An electron in a nanocrystal of tetrahedral symmetry with 10 facets

In nm, the crystal is cut out by x ≤ 6 and x + y − z ≤ 10, with their images under permutations of x, y and z and changes of two signs. Bound the lowest eigenvalue λ of the continuum −∇² with hard walls, and the confinement energy 38.1λ/m meV for an effective mass of m = 0.13 electron masses.

Bounds are rounded outwards (lower ones down, upper ones up). Gaps, percentages and energies in meV come from the printed bounds.

facet | copies | corners | area | distance from (0, 0, 0) | copies×area/distance
x = 6 | 6 | (6, −6, −2), (6, −6, −6), (6, −2, −6), (6, 6, 2), (6, 6, 6), (6, 2, 6) | 80 | 6 | 80
x + y − z = 10 | 4 | (6, −2, −6), (−2, 6, −6), (6, 6, 2) | 32√3 | 10√3/3 | 192/5

The volume is 960 + 1280/3 = 4160/3, and a ball of that volume has a lower level (Faber–Krahn), so λ ≥ 0.2062. A trial state that is constant on scaled copies of the surface gives λ ≤ π²Σ(area/distance)/(3×volume) ≈ π²×118.400/(3×1386.67), at most 0.2810.

The section at height z or −z has the area S = 136 − 2z² for 0 ≤ z ≤ 2 and 140 − 4z − z² for 2 ≤ z ≤ 6. By Faber–Krahn in the plane it costs at least V = (2.4048255…)²π/S, so the lowest level of −f″ + Vf is a lower bound. With each slab's least V, integrate −f″ + Vf = 0.209f downwards from f(6) = 0:

down to z | largest S | V ≥ | −f′/f
5.6 | 86.24 | 0.210 | 2.50
5.2 | 92.16 | 0.197 | 1.25
4.8 | 97.76 | 0.185 | 0.825
4.4 | 103.0 | 0.176 | 0.610
4 | 108.0 | 0.168 | 0.477
3.6 | 112.6 | 0.161 | 0.384
3.2 | 117.0 | 0.155 | 0.314
2.8 | 121.0 | 0.150 | 0.258
2.4 | 124.6 | 0.145 | 0.211
2 | 128.0 | 0.141 | 0.169
1.6 | 130.9 | 0.138 | 0.132
1.2 | 133.1 | 0.136 | 0.097
0.8 | 134.7 | 0.134 | 0.064
0.4 | 135.7 | 0.133 | 0.033
0 | 136.0 | 0.133 | 0.0025

With no node and f still growing at the middle, λ ≥ 0.209. Among states even under x ↔ y and x ↔ −y, Liu's Crouzeix–Raviart bound (9388 faces) puts the first two levels above 0.212 and 0.39. Given the second, Lehmann–Goerisch turns each Ritz upper bound into a lower one, here with polynomials on 52 tetrahedra:

degree | functions | lower | upper | gap/upper | time
2 | 62 | 0.220 | 0.237 | 7.2% | 20 ms
3 | 217 | 0.22950 | 0.23017 | 0.29% | 40 ms
4 | 524 | 0.229855 | 0.229946 | 0.040% | 80 ms
6 | 1802 | 0.229907 | 0.229919 | 0.0052% | 0.3 s

With 0.229907 ≤ λ ≤ 0.229919, the energy is 67.3804 to 67.3840 meV, of which Faber–Krahn proves 90% and the slices 91%. The lowest level that is odd under x ↔ y lies in [0.45559, 0.45607], by the same method, so it is 66.13 to 66.29 meV higher.